A one-dimensional complex A₃BC with contact forces

The real line holds three bosons A of mass 3 and charge −1, one particle B of mass 2 and charge 1 and one particle C of mass 3 and charge 1. H = Σpᵢ²/2mᵢ + Σgᵢⱼδ(xᵢ − xⱼ) over ten pairs (ħ = 1), with the charges' products g(AA) = 1, g(AB) = −1, g(AC) = −1 and g(BC) = 1. Is A₃BC stable, and where is the bottom E of its spectrum?

Decimal bounds, including those on the margin of stability, are rounded outwards (lower ones down, upper ones up). Percentages come from the printed bounds.

A pair of reduced mass μ has the cusp exp(−κ|x|), with κ = −μg: κ(AA) = −1 × 3/2 = −3/2, κ(AB) = 1 × 6/5 = 6/5, κ(AC) = 1 × 3/2 = 3/2 and κ(BC) = −1 × 6/5 = −6/5. So AB is bound at −½ × 6/5 × 1 = −3/5 and AC is bound at −½ × 3/2 × 1 = −3/4.

Hall–Post: the internal kinetic energy is the sum of the pairs' relative ones with weights (mᵢ + mⱼ)/14, and each weight divides that pair's energy. Dropping the AA and BC repulsion leaves E ≥ −3 × (3/5)/(5/14) − 3 × (3/4)/(3/7) = −1029/100 = −10.2900.

Barta: E is at least the least Hψ/ψ of any positive ψ. The product ψ of the ten cusps cancels every δ, and decays in each gap at the rate a = Σκ of the pairs spanning it. With vᵢ = −∂ᵢ ln ψ/mᵢ, the ten orderings up to reflection have
ordering | a | v | Hψ/ψ = −Σ½mv²
AAABC | −3/10, 12/5, 81/10, 33/10 | 1/10, −9/10, −19/10, 12/5, 11/10 | −711/50
AAACB | −3/10, 12/5, 81/10, 12/5 | 1/10, −9/10, −19/10, 19/10, 6/5 | −27/2
AABAC | −3/10, 12/5, 0, 33/10 | 1/10, −9/10, 6/5, −11/10, 11/10 | −63/10
AABCA | −3/10, 12/5, 0, −3/10 | 1/10, −9/10, 6/5, 1/10, −1/10 | −27/10
AACAB | −3/10, 12/5, −3/10, 12/5 | 1/10, −9/10, 9/10, −9/10, 6/5 | −51/10
AACBA | −3/10, 12/5, −3/10, −3/10 | 1/10, −9/10, 9/10, 0, −1/10 | −123/50
ABAAC | −3/10, −3/10, 0, 33/10 | 1/10, 0, −1/10, −11/10, 11/10 | −183/50
ABACA | −3/10, −3/10, 0, −3/10 | 1/10, 0, −1/10, 1/10, −1/10 | −3/50
ACAAB | −3/10, 0, −3/10, 12/5 | 1/10, −1/10, 1/10, −9/10, 6/5 | −27/10
BAAAC | 12/5, −3/10, 0, 33/10 | −6/5, 9/10, −1/10, −11/10, 11/10 | −63/10
The least value, in AAABC, proves E ≥ −711/50 = −14.2200. The rate between AB and A₂C is −3/10, so ψ is not normalizable and is no trial state.

The v need not be a gradient. Squaring ∂ᵢ + mᵢvᵢ proves E ≥ −max Σ½mv² whenever the separation speeds of two neighbours, before and after their exchange, add up to at least −2g: −2 for AA, 2 for AB, 2 for AC and −2 for BC. The optimum rounds to this, with v reversed and negated in mirror images.
ordering | v | Σ½mv²
AAABC | 0, 0, −0.93, 1.27, 0.09 | 2.9224
AAACB | 0, −0.02, −1.02, 0.94, 0.12 | 2.901
AABAC | −0.02, −1.02, 0.18, −0.02, 0.94 | 2.9196
AABCA | 0, −0.96, 0.75, −0.3, 0.74 | 2.9013
AACAB | −0.03, −1.03, 0.14, 0.18, 1.11 | 2.9028
AACBA | −0.01, −1.01, 0.58, −0.37, 0.7 | 2.9068
ABAAC | −0.76, −0.27, 0.53, −0.47, 0.9 | 2.907
ABACA | −0.92, −0.38, −0.09, 0.32, 0.95 | 2.9335
ACAAB | −0.77, −0.21, 0.62, −0.38, 1.08 | 2.9151
BAAAC | −0.91, 0.6, 0, −0.72, 0.72 | 2.9233
In BAAAC, for instance, BA has 1.51 + 0.49 = 2 with ABAAC, AA has 2 × (−0.6) = −1.2, AA has 2 × (−0.72) = −1.44 and AC has 1.44 + 0.56 = 2 with BAACA. Hence E ≥ −2.9335.

For an upper bound, let the rate in a gap depend freely on the two groups that it separates: a = 1.3 for A–A₂BC, 2.2 for B–A₃C, 2.9 for C–A₃B, 3.4 for A₂–ABC, 1.4 for AB–A₂C, 1.7 for AC–A₂B and 6.4 for BC–A₃.
ordering | probability, rounded to sum to 1 | v | Σ½mv² | contacts Σga
AAABC | 0.0129 | −13/30, −0.7, −1, 1.75, 29/30 | 6.981 | 1.3 + 3.4 − 6.4 + 2.9 = 1.2
AAACB | 0.0170 | −13/30, −0.7, −1, 1.4, 1.1 | 6.667 | 1.3 + 3.4 − 6.4 + 2.2 = 0.5
AABAC | 0.0484 | −13/30, −0.7, 0.85, −0.4, 29/30 | 3.381 | 1.3 − 3.4 − 1.7 − 2.9 = −6.7
AABCA | 0.1081 | −13/30, −0.7, 0.85, 2/15, 13/30 | 2.048 | 1.3 − 3.4 + 1.7 − 1.3 = −1.7
AACAB | 0.0776 | −13/30, −0.7, 2/3, −4/15, 1.1 | 3.000 | 1.3 − 3.4 − 1.4 − 2.2 = −5.7
AACBA | 0.1312 | −13/30, −0.7, 2/3, 0.05, 13/30 | 1.968 | 1.3 − 3.4 + 1.4 − 1.3 = −2
ABAAC | 0.1177 | −13/30, −0.05, −0.1, −0.4, 29/30 | 1.941 | −1.3 − 1.4 + 1.7 − 2.9 = −3.9
ABACA | 0.2625 | −13/30, −0.05, −0.1, 2/15, 13/30 | 0.6075 | −1.3 − 1.4 − 1.7 − 1.3 = −5.7
ACAAB | 0.1551 | −13/30, −2/15, 0.1, −4/15, 1.1 | 1.640 | −1.3 − 1.7 + 1.4 − 2.2 = −3.8
BAAAC | 0.0695 | −1.1, 4/15, −0.1, −0.4, 29/30 | 2.973 | −2.2 + 1.4 + 1.7 − 2.9 = −2
The unrounded entries give E ≤ −1.9447, and sums of 3, 8 and 24 such functions, with identical particles told apart and then symmetrized, give −2.0883, −2.1275 and −2.1608 (4.2 s).

Against E ≤ −2.1608, relative gaps are 376% for Hall–Post, 558% for Barta and 35% for the unrounded v, whose bound is −2.9130 (30 ms). Dropping the AA repulsion lowers that to −4.507. Dropping the BC repulsion lowers that to −3.628. Uncertified, the optimum's multipliers (and the trial state) give probability 0.089 (0.212) to ABACA, 0.113 (0.142) to ACAAB and 0.094 (0.121) to ABAAC, the trial state's three likeliest orderings, while ⟨δ⟩ is 0.09 (0.35) for AA, 1.01 (0.91) for AB, 1.14 (1.05) for AC and 0.34 (0.47) for BC.

The same bound on the fragments gives thresholds of at least −2.1272 for A + A₂BC, at least −1.9334 for AB + A₂C, at least −1.8959 for AC + A₂B, at least −1.7208 for B + A₃C, at least −1.5368 for C + A₃B, at least −1.1603 for A₂ + ABC and 0 for BC + A₃. So A₃BC is stable, by at least 0.0336, or about 1.6% of |E|.